An electron in a disc with a harmonic potential and a Robin wall: Temple and Lehmann bounds

In effective atomic units, H = −½∇² + 0.125r² acts in the 2D continuum region r < 1.5, with ∂ψ/∂r = −ψ at r = 1.5. States go as e^(imφ). Enclose E, the lowest level with m = 1. Levels are counted within that sector.

Bounds, including intermediate ones, are rounded outwards (lower ones down, upper ones up). Gaps and percentages come from the printed numbers.

If E < ρ ≤ E₂, the second level, then (H − E)(H − ρ) ≥ 0. That gives Temple's E ≥ ⟨H⟩ − variance/(ρ − ⟨H⟩) whenever ⟨H⟩ < ρ. Since 0.125r² ≥ 0, and the second level without it is at least 6.989, E₂ ≥ 6.989. Rounding down, take ρ = 6.9.

Put r = 1.5x and write the radial function as r f(x). On 0 < x < 1,
  Hf = [−64x f″ − 192f′ + 81x³ f]/(288x).
The measure is x³ dx, and f needs f′(1) = −(5/2)f(1). The first three basis functions are
  f₁ = 9 − 5x²,  Hf₁ = 80/9 + (81/32)x² − (45/32)x⁴
  f₂ = 13x² − 9x⁴,  Hf₂ = −208/9 + 48x² + (117/32)x⁴ − (81/32)x⁶
  f₃ = 17x⁴ − 13x⁶,  Hf₃ = −(272/3)x² + (416/3)x⁴ + (153/32)x⁶ − (117/32)x⁸
i, j | ⟨fᵢ, fⱼ⟩ | ⟨fᵢ, Hfⱼ⟩ | ⟨Hfᵢ, Hfⱼ⟩
1, 1 | 67/8 | 48137/3456 | 16178639/663552
1, 2 | 23/4 | 356693/34560 | 142440139/5806080
2, 2 | 179/40 | 702893/60480 | ≈57.3704256
1, 3 | 521/120 | 55157/6720 | ≈24.3958256
2, 3 | 761/210 | 86791/7680 | ≈76.1474150
3, 3 | 1033/336 | 111537/8960 | ≈122.038263

Alone, f₁ has ⟨H⟩ = 48137/28944 ≈ 1.6631 and variance 0.14534. Subtracting 0.14534/5.2369 ≈ 0.0278 gives E ≥ 1.6353.
The 2×2 secular equation ε² − 9.27896ε + 12.5358 ≈ 0 has roots 1.6414 and 7.6377 (rounded up), so E ≤ 1.6414. Lehmann's vector, which maximizes the Temple bound, is near
  f = 6f₁ − f₂ = 54 − 43x² + 9x⁴,
  Hf = 688/9 − (525/16)x² − (387/32)x⁴ + (81/32)x⁶,
with ⟨H⟩ ≈ 1.642356 and variance 0.006424. Subtracting 0.006424/5.258 ≈ 0.001222 gives E ≥ 1.64113.
The 3×3 secular equation ε³ − 29.3274ε² + 191.778ε − 240.170 ≈ 0 has roots 1.6412, 7.1132 and 20.574 (rounded up), so E ≤ 1.6412. Lehmann's vector is near
  f = 100f₁ − 24f₂ + 3f₃ = 900 − 812x² + 267x⁴ − 39x⁶,
  Hf = 12992/9 − (9367/8)x² + (1501/8)x⁴ + (2403/32)x⁶ − (351/32)x⁸,
with ⟨H⟩ ≈ 1.64120348 and variance 8.740e-5. Subtracting 8.740e-5/5.259 ≈ 0.00001662 gives E ≥ 1.6411868.

More polynomials close the gap, which is given relative to Δ = E₂ − E ≈ 5.46:
functions | Ritz upper | Temple with Ritz's vector | Lehmann lower | gap/Δ | seconds
1 | 1.664 | 1.635 | 1.635 | 0.0053 | 0.001
2 | 1.64133 | 1.64077 | 1.64113 | 3.7e-5 | 0.002
3 | 1.6411887 | 1.6411854 | 1.6411869 | 3.3e-7 | 0.003
4 | 1.6411883000 | 1.6411882912 | 1.6411882944 | 1.0e-9 | 0.004

The lower bound that each floor gives, with three functions (the last is min Hψ/ψ for a polynomial with one node):
floor | ρ | Lehmann
potential's minimum | 6.989 | 1.64118727
local energy | 7.09 | 1.64118813
At ρ = 6.9, raising the lower bound from 1.6411869 to 1.6411882944 closes 77% of the 3-function gap.

Local-energy bounds on the lowest level at four values of m:
m | lower | upper
0 | 0.5826 | 0.5827
1 | 1.6411 | 1.6412
2 | 3.1985 | 3.1986
3 | 5.2519 | 5.2520
So E lies above the lowest level of m = 0, and below every level of m = 2 and 3.